Two-sided bounds on the π ionization energies of 3-borylpyrrole

3-Borylpyrrole, C₄H₆BN, is the planar ring NH–CH–C(BH₂)–CH–CH, numbered 1 to 5 in that order, with B6 on C3. The ring atoms lie on a circle in the yz plane, with z pointing from its centre to N1 and numbers increasing from +z towards +y, and outside bonds are radial (120° angles within substituents). It has N1–C2 = 1.35, C2–C3 = 1.40, C3–C4 = 1.45, C4–C5 = 1.38, C5–N1 = 1.38, C3–B6 = 1.52, N–H = 1.01, C–H = 1.09 and B–H = 1.19 Å. Ĥ is the Coulomb Hamiltonian of 6 π electrons (36 more are frozen) in 6 orbitals: π₁² π₂² π₃² of Hartree–Fock (RHF) in cc-pVDZ, and the 3 virtual π combinations closest to the STO-3G space. Its rounded integrals define a finite-basis problem, not the continuum one. Energies are in eV, with totals counted from E(RHF) = −234.093 Eh. The Fock levels are π₁ −15.66 (51% on N1), π₂ −9.62 (34% on C3), π₃ −8.29 (37% on C5), π₄ 5.29 (61% on B6), π₅ 8.17 (41% on C5) and π₆ 11.53 (41% on C3). Percentages are uncertified weights of orbitals on atoms and, below, of vectors in excitations i → a of the RHF determinant (only the largest are listed).

ψ is the lowest of 175 ¹A′ states (in Cs). Bound the vertical ionization energies I₁ ≤ I₂ ≤ …, counted within each symmetry, to ²A″ states of C₄H₆BN⁺ in the same orbitals, with trial spaces of up to n + 1 holes and n particles (1h, 2h1p, …) and sharp floors under higher levels. Bounds are rounded outwards. Widths are taken from the printed bounds; other table entries, intermediate steps and diagnostics use unrounded values.

As exceptions, the intervals for I + ε and comparisons between bounds come from the printed numbers. In the tables, the Ritz value θ₁ is an upper bound, and so is rounded up.

A converged Temple bound fixes ψ's energy at −1.2540. Counted from there, Ritz values θ_j are upper bounds on I_j. Let W be the Gram matrix of their residuals, with W₁₁ = σ₁². Let β_m be level m + 1, rounded down after an untimed diagonalization and proved by a Cholesky factorization, so that I_(m+1) ≥ β_m. If θ_m < β_m, the eigenvalues of the m×m matrix θ_j δ_jk − W_jk/√((β_m − θ_j)(β_m − θ_k)) are lower bounds on I₁ to I_m (Lehmann; Temple for m = 1).

²A″ has 210 states, beginning with 91% π₃ hole, 89% π₂ hole, 57% π₁ hole and 40% π₃² → π₄, and β₁ = 9.09, β₂ = 13.32 and β₃ = 15.88. The bare π₃ hole has θ = 8.285 + 1.254, and 33% of its variance is from 2h1p terms; its largest part is 11% π₁ π₃ → π₅. At 3h2p, θ₁ = 8.255, θ₂ = 9.164, W₁₁ = 1.816, W₂₂ = 2.470 and |W₁₂| = 0.1156. Temple gives I₁ ≥ 8.255 − 1.816/(9.09 − 8.255) ≈ 6.08. For m = 2 the diagonal is 8.255 − 1.816/5.065 = 7.90 and 9.164 − 2.470/4.156 = 8.57, and the coupling 0.1156/√(5.065×4.156) = 0.0252, so I₁ ≥ 7.89 and I₂ ≥ 8.57.
space | size | ms | θ₁ | σ₁ | I₁ ≥ (m = 1) | I₁ ≥ (m = 2) | I₁ ≥ (m = 3) | I₂ without β₁ | I₃ without β₂
1h | 3 | 1 | 9.54 | 4.91 | – | −2.19 | – | [3.19, 10.88] | ≤ 16.92
2h1p | 30 | 1 | 8.94 | 4.18 | −104 | 3.41 | −0.71 | [6.26, 10.07] | [6.64, 14.54]
3h2p | 105 | 2 | 8.26 | 1.35 | 6.08 | 7.89 | 8.01 | [8.77, 9.17] | [11.85, 13.46]
4h3p | 180 | 4 | 8.210 | 0.593 | 7.810 | 8.140 | 8.163 | [9.00, 9.11] | [12.97, 13.36]
5h4p | 207 | 5 | 8.2031 | 0.0552 | 8.1996 | 8.2024 | 8.2026 | [9.0930, 9.0939] | [13.3296, 13.3298]
At 2h1p, m = 2 is 20 times as tight as Temple.

The best bounds, including those from β, compare with Koopmans' theorem (ε is the Fock level, as rounded) as follows, for the distinct tabulated levels enclosed to within 2 eV:
state | largest part | I | width/I | Koopmans' −ε | I + ε
1 ²A″ | 91% π₃ hole | [8.2026, 8.2031] | 0.0061% | 8.29 | [−0.0874, −0.0869]
2 ²A″ | 89% π₂ hole | [9.0930, 9.0939] | 0.0099% | 9.62 | [−0.5270, −0.5261]
3 ²A″ | 57% π₁ hole | [13.3296, 13.3298] | 0.0015% | 15.66 | [−2.3304, −2.3302]